Cutting bisanthene into fragments: lower bounds in the Hubbard model

The molecule is C₂₈H₁₄, with the SMILES c1cc2cc3cccc4c5cccc6cc7cccc8c(c1)c2c(c34)c(c78)c65. Its 28 carbons, numbered in that order, have one π orbital each, and the 35 bonds are 1–2–…–22, 23–24–25, 26–27, 1–22, 3–23, 5–25, 9–25, 10–28, 14–28, 16–27, 20–27, 21–23, 24–26 and 26–28. The Hamiltonian is H = −t Σ hᵢⱼ + U Σ nᵢ↑nᵢ↓, where hᵢⱼ = Σσ (c†ᵢσ cⱼσ + h.c.) hops along a bond. Here t = 1 and U = 8, so energies are in units of t.

We bound E₀, the lowest energy of this finite lattice model with 28 π electrons, using interacting pieces of at most six atoms.

Bounds are rounded outwards (lower ones down, upper ones up). Gaps and percentages come from the printed numbers.

From above, the best determinant found, which breaks spin symmetry with |n↑ − n↓| up to 0.94, gives −8.540 and a matrix-product state of bond dimension 300 gives E₀ ≤ −10.697, with a hopping energy of −20.4. For a lower bound, put xᵢ = nᵢ − 1 and qᵢ = xᵢ²/2. Since Σxᵢ = 0, the on-site terms equal 8Σqᵢ. If H is cut into pieces, E₀ is at least the sum of their lowest eigenvalues, each taken over all electron numbers N and spins S (Anderson's bound).

Start with the stars (an atom and its neighbours). Each term is shared equally among those of the 28 pieces that contain it. Like pieces share a row.

piece | how many | N, S | energy ≥
−(1/2)(h₁₂ + h₂₃) + (8/3)(q₁ + q₂) + 2q₃ | 8 | 3, 1/2 | −0.5282
−(1/2)(h₁₂ + h₁,₂₂) + (8/3)(q₁ + q₂ + q₂₂) | 4 | 3, 1/2 | −0.4988
−(1/2)(h₂₃ + h₃₄ + h₃,₂₃) + (8/3)(q₂ + q₄) + 2(q₃ + q₂₃) | 4 | 4, 1 | −0.7546
−(1/2)(h₃₄ + h₄₅) + 2(q₃ + q₅) + (8/3)q₄ | 2 | 3, 1/2 | −0.5567
−(1/2)(h₃,₂₃ + h₂₁,₂₃ + h₂₃,₂₄) + 2(q₃ + q₂₁ + q₂₃ + q₂₄) | 6 | 4, 1 | −0.8137
−(1/2)(h₈₉ + h₉,₁₀ + h₉,₂₅) + (8/3)q₈ + 2(q₉ + q₁₀ + q₂₅) | 4 | 4, 1 | −0.7844

So E₀ ≥ −8×0.5282 − 4×0.4988 − 4×0.7546 − 2×0.5567 − 6×0.8137 − 4×0.7844 = −18.3724. The pieces' ground states disagree: ⟨h₈₉⟩ is 0.78 in {8, 9, 10, 25} but 1.03 in {7, 8, 9} (the symmetry-averaged trial state has 0.64), and ⟨q₂₃⟩ is 0.050 in {23, 24, 25, 26} but 0.121 in {3, 21, 23, 24} (the trial state has 0.049). Moving a little of a term to the piece where it contributes the higher energy raises the sum.

The next table tunes the shares, then adds a free-electron piece that spans the whole graph (its minimum is −Σ|one-electron levels|), and then lets overlapping pieces trade terms Sᵢ·Sⱼ, xᵢxⱼ and longer hops that cancel in the sum.

pieces | how many | atoms in each | equal | tuned | free piece | trades | gap/hopping energy | seconds
bonds | 35 | 2 | −33.93 | −33.65 | −28.97 | −28.97 | 90% | 1.8
stars | 28 | 3–4 | −18.38 | −14.25 | −14.25 | −14.02 | 16% | 4.6
connected triples | 56 | 3 | −20.99 | −17.82 | −17.82 | −17.78 | 35% | 5.6
hexagons | 8 | 6 | −15.16 | −14.96 | −14.96 | −14.95 | 21% | 10
connected sets of four | 106 | 4 | −20.31 | −13.79 | −13.79 | −13.32 | 13% | 35
bonds with all their neighbours | 35 | 4–6 | −17.36 | −12.88 | −12.88 | −12.44 | 8.5% | 56

For the bonds with all their neighbours, the three steps remove 67%, 0% and 7% of the equal shares' gap. The stars end above the hexagons, although the latter have up to six atoms.

Here is a whole certificate on the bonds with all their neighbours, with the shares from the column “tuned” rounded. Copies are images under the symmetries of H. A piece's slack is its mean in the symmetry-averaged trial state less its bound.

piece | copies | N, S | energy ≥ | slack
−0.25h₁₂ − 0.51h₂₃ − 0.29h₃₄ − 0.22h₃,₂₃ + 0.26q₁ + 4.05q₂ + 3.45q₃ + 0.62q₄ − 0.04q₂₃ | 4 | 4, 0 or 6, 0 | −0.464 | 0.068
−0.37h₁₂ − 0.21h₁,₂₂ − 0.15h₂₃ + 2.74q₁ + 2.69q₂ − 0.06q₃ + 0.34q₂₂ | 4 | 4, 0 | −0.282 | 0.033
−0.38h₁₂ − 0.66h₁,₂₂ − 0.28h₂₁,₂₂ + 4.88q₁ + 0.68q₂ − 0.13q₂₁ + 4.69q₂₂ | 4 | 3, 1/2 or 5, 1/2 | −0.520 | 0.061
−0.13(h₁,₂₂ + h₂₀,₂₁) − 0.29h₂₁,₂₂ − 0.14h₂₁,₂₃ + 0.12q₁ + 0.07q₂₀ + 2.04q₂₁ + 2.17q₂₂ + 0.1q₂₃ | 4 | 5, 1/2 | −0.250 | 0.043
−0.26h₂₃ − 0.45h₃₄ − 0.25h₃,₂₃ − 0.17h₄₅ + 0.45q₂ + 3.37q₃ + 3.21q₄ − 0.08q₅ + 0.23q₂₃ | 4 | 5, 1/2 | −0.413 | 0.069
−0.08h₂₃ − 0.09h₃₄ − 0.15h₃,₂₃ − 0.06(h₂₁,₂₃ + h₂₃,₂₄) + 0.13q₂ + 1.17q₃ + 0.17q₄ + 0.01(q₂₁ + q₂₄) + 0.98q₂₃ | 4 | 6, 0 | −0.159 | 0.030
−0.22h₃,₂₃ − 0.26h₂₀,₂₁ − 0.31h₂₁,₂₂ − 0.53h₂₁,₂₃ − 0.23h₂₃,₂₄ + 0.08q₃ + 0.1q₂₀ + 4.18q₂₁ + 0.6q₂₂ + 3.66q₂₃ + 0.11q₂₄ | 4 | 6, 0 | −0.552 | 0.114
−0.16h₃,₂₃ − 0.17h₂₁,₂₃ − 0.4h₂₃,₂₄ − 0.2h₂₄,₂₅ − 0.19h₂₄,₂₆ + 0.07q₃ + 0.11q₂₁ + 2.78q₂₃ + 2.91q₂₄ + 0.18q₂₅ + 0.12q₂₆ | 4 | 6, 0 | −0.405 | 0.092
−0.12(h₈₉ + h₁₀,₁₁) − 0.22h₉,₁₀ − 0.1(h₉,₂₅ + h₁₀,₂₈) + 0.2(q₈ + q₁₁) + 1.62(q₉ + q₁₀) + 0.03(q₂₅ + q₂₈) | 2 | 6, 0 | −0.237 | 0.051
−0.11(h₂₃,₂₄ + h₂₄,₂₅ + h₂₆,₂₇ + h₂₆,₂₈) − 0.24h₂₄,₂₆ + 0.08(q₂₃ + q₂₅ + q₂₇ + q₂₈) + 1.7(q₂₄ + q₂₆) | 1 | 6, 0 | −0.247 | 0.060

So E₀ ≥ −4×0.464 − 4×0.282 − 4×0.520 − 4×0.250 − 4×0.413 − 4×0.159 − 4×0.552 − 4×0.405 − 2×0.237 − 0.247 = −12.901. The slacks of all copies add up to 2.202, which is this certificate's gap up to rounding, and 21% of that lies in the piece on {3, 20, 21, 22, 23, 24} and its images. The best entry in the table of all the cuts gives −12.44 ≤ E₀ ≤ −10.697.